Second-order bounds on the double occupancy of N9 in cyanuric chloride

Cyanuric chloride, C₃Cl₃N₃, has the SMILES Clc1nc(Cl)nc(Cl)n1, whose order numbers its heavy atoms. It is held planar, with these (y, z) in Å and their images under y → −y: Cl1 (−2.59, 1.49), C2 (−1.11, 0.64), N3 (−1.19, −0.69), C4 (0, −1.28), Cl5 (0, −2.99), N9 (0, 1.37). Ĥ is the Coulomb Hamiltonian of 12 π electrons (78 more are frozen) in 9 orbitals: π₁² π₂² π₃² π₄² π₅² π₆² of Hartree–Fock (RHF) in cc-pVDZ, and the 3 virtual π combinations closest to the STO-3G space. Its rounded integrals define a finite-basis problem, not the continuum one. Energies are in Eh, with totals counted from E(RHF) = −1655.469 Eh. The Fock levels are π₁ −0.683, π₂ −0.561, π₃ −0.561, π₄ −0.485, π₅ −0.442 (32% on N9), π₆ −0.441 (25% each on N3 and N6), π₇ 0.130 (31% each on C2 and C7), π₈ 0.132 (42% on C4) and π₉ 0.351. Percentages are uncertified weights of orbitals on atoms and, below, of vectors in excitations i → a of the RHF determinant (only the largest are listed).

ψ is the lowest of 1292 ¹A₁ states (in C₂v), and A is the double occupancy of N9, n↑n↓ in its atomic π orbital. Operators are projected on these states. Atomic orbitals are the valence STO-3G functions, projected on the active orbitals and Löwdin-orthogonalized. Enclose ⟨A⟩ in ψ with a width quadratic in the error of the trial states φ: the normalized Møller–Plesset wavefunctions through a given order. A sharp floor under the second level may be used. Bounds are rounded outwards. Widths are taken from the printed bounds; other table entries, intermediate steps and diagnostics use unrounded values.

As exceptions, shares of the width and ratios quoted in the text come from the printed numbers. The bound s on the sine of φ's angle to ψ is rounded up.

On the ¹A₁ states, verified factorizations give A₋ = 0 ≤ A ≤ A₊ = 1. The second ¹A₁ level (44% π₆ → π₇), rounded down, is β = 0.274. A verified Cholesky factorization of Ĥ − β plus a rank-one term proves that only ψ lies below it (this step needs the whole matrix, and is not timed below). Let E and a be the means in φ, r = (Ĥ − E)φ, σ = ‖r‖ and f = (A − a)φ. By Temple and Eckart, the sine of φ's angle to ψ is at most s = σ/√(σ² + (β − E)²).

For x ⊥ φ, subtracting [Ĥ, |x⟩⟨φ| − |φ⟩⟨x|] from A leaves ⟨A⟩ unchanged since ψ is an eigenstate (the hypervirial theorem). In φ, the mean becomes a′ = a − 2⟨r, x⟩ and the spread ρ = ‖f − Kx‖, where K is Ĥ − E projected off φ. Splitting ψ along and across φ then puts ⟨A⟩ between a′ ∓ 2sρ + s²(A∓ − a′ ∓ 2σ‖x‖), and solving Kx ≈ f removes the term linear in s.

Order 4 has E = −0.0683 and σ = 0.02213, so s = 0.02213/√(0.02213² + 0.3423²) ≈ 0.0646. It has a = 0.29883, ‖f‖ = 0.4577 and ⟨r, f⟩ = 0.00271. On f, K has mean 0.59247 and root mean square 0.62813, so the best multiple is x = (0.59247/0.62813²) f = 1.50 f, with ρ = 0.4577×√(1 − (0.59247/0.62813)²) ≈ 0.152. With x minimizing ρ among m vectors f, Kf, …:
m | ms | ρ | ‖x‖ | a′ | 2sρ | lower | upper
0 | – | 0.458 | 0 | 0.29883 | 0.0591 | 0.23 | 0.37
1 | 4 | 0.152 | 0.687 | 0.29070 | 0.0196 | 0.269 | 0.314
2 | 11 | 0.0644 | 0.838 | 0.28826 | 0.00831 | 0.278 | 0.300
4 | 20 | 0.0162 | 0.900 | 0.28648 | 0.00209 | 0.2830 | 0.2918
8 | 29 | 0.00143 | 0.908 | 0.28611 | 0.000185 | 0.2845 | 0.2895
16 | 41 | 1.93×10⁻⁵ | 0.908 | 0.28610 | 2.49×10⁻⁶ | 0.2847 | 0.2893

At m = 8 the bounds are 0.28611 − 0.000185 − 0.00416×(0.286 + 0.040) and 0.28611 + 0.000185 + 0.00416×(0.714 + 0.040). The two terms in ρ are then 7.4% of the width, against 84% at m = 0. The last x is 39% π₅ → π₈, 10% π₅ → π₉ and 8.7% π₃ → π₈, and its largest contributions to a′ − a are −0.0020 (π₅ → π₈), −0.00097 (π₁ π₅ → π₈ π₉) and −0.00088 (π₅ π₆ → π₇ π₈).

Diagonalization gives 0.285963, from which these errors are counted. Each row uses the first m within 15% of its best width, and the last column divides its width by 0.104, the distance from RHF's 0.390 to the uncertified true 0.286 (A₋ or A₊ marks a bound no better than that):
φ | dimension | σ | s | error of a | of the last a′ | width at m = 0 | m used | lower | upper | relative width
RHF | 1 | 0.240 | 0.659 | 0.10 | −0.011 | 1.0 | 4 | A₋ | 0.88 | 8.5
order 1 | 102 | 0.103 | 0.300 | 0.068 | −0.00040 | 0.67 | 8 | 0.24 | 0.37 | 1.2
order 2 | 879 | 0.0592 | 0.173 | 0.041 | 0.00035 | 0.36 | 8 | 0.273 | 0.312 | 0.38
order 3 | 1292 | 0.0362 | 0.106 | 0.023 | 0.00027 | 0.22 | 8 | 0.281 | 0.296 | 0.14
order 4 | 1292 | 0.0221 | 0.0646 | 0.013 | 0.00013 | 0.14 | 8 | 0.2845 | 0.2895 | 0.048
order 6 | 1292 | 0.00786 | 0.0230 | 0.0036 | 1.9×10⁻⁵ | 0.043 | 16 | 0.28582 | 0.28637 | 0.0053
order 8 | 1292 | 0.00249 | 0.00726 | 0.00072 | 1.7×10⁻⁶ | 0.014 | 16 | 0.285949 | 0.286003 | 0.00052

From order 1 to order 8, s falls 41-fold, the plain width 48-fold and the corrected one 2400-fold. The RHF value, 0.3902356, is first excluded by order 1, and order 8 proves that correlation in this space lowers ⟨A⟩ by 0.104232 to 0.104287.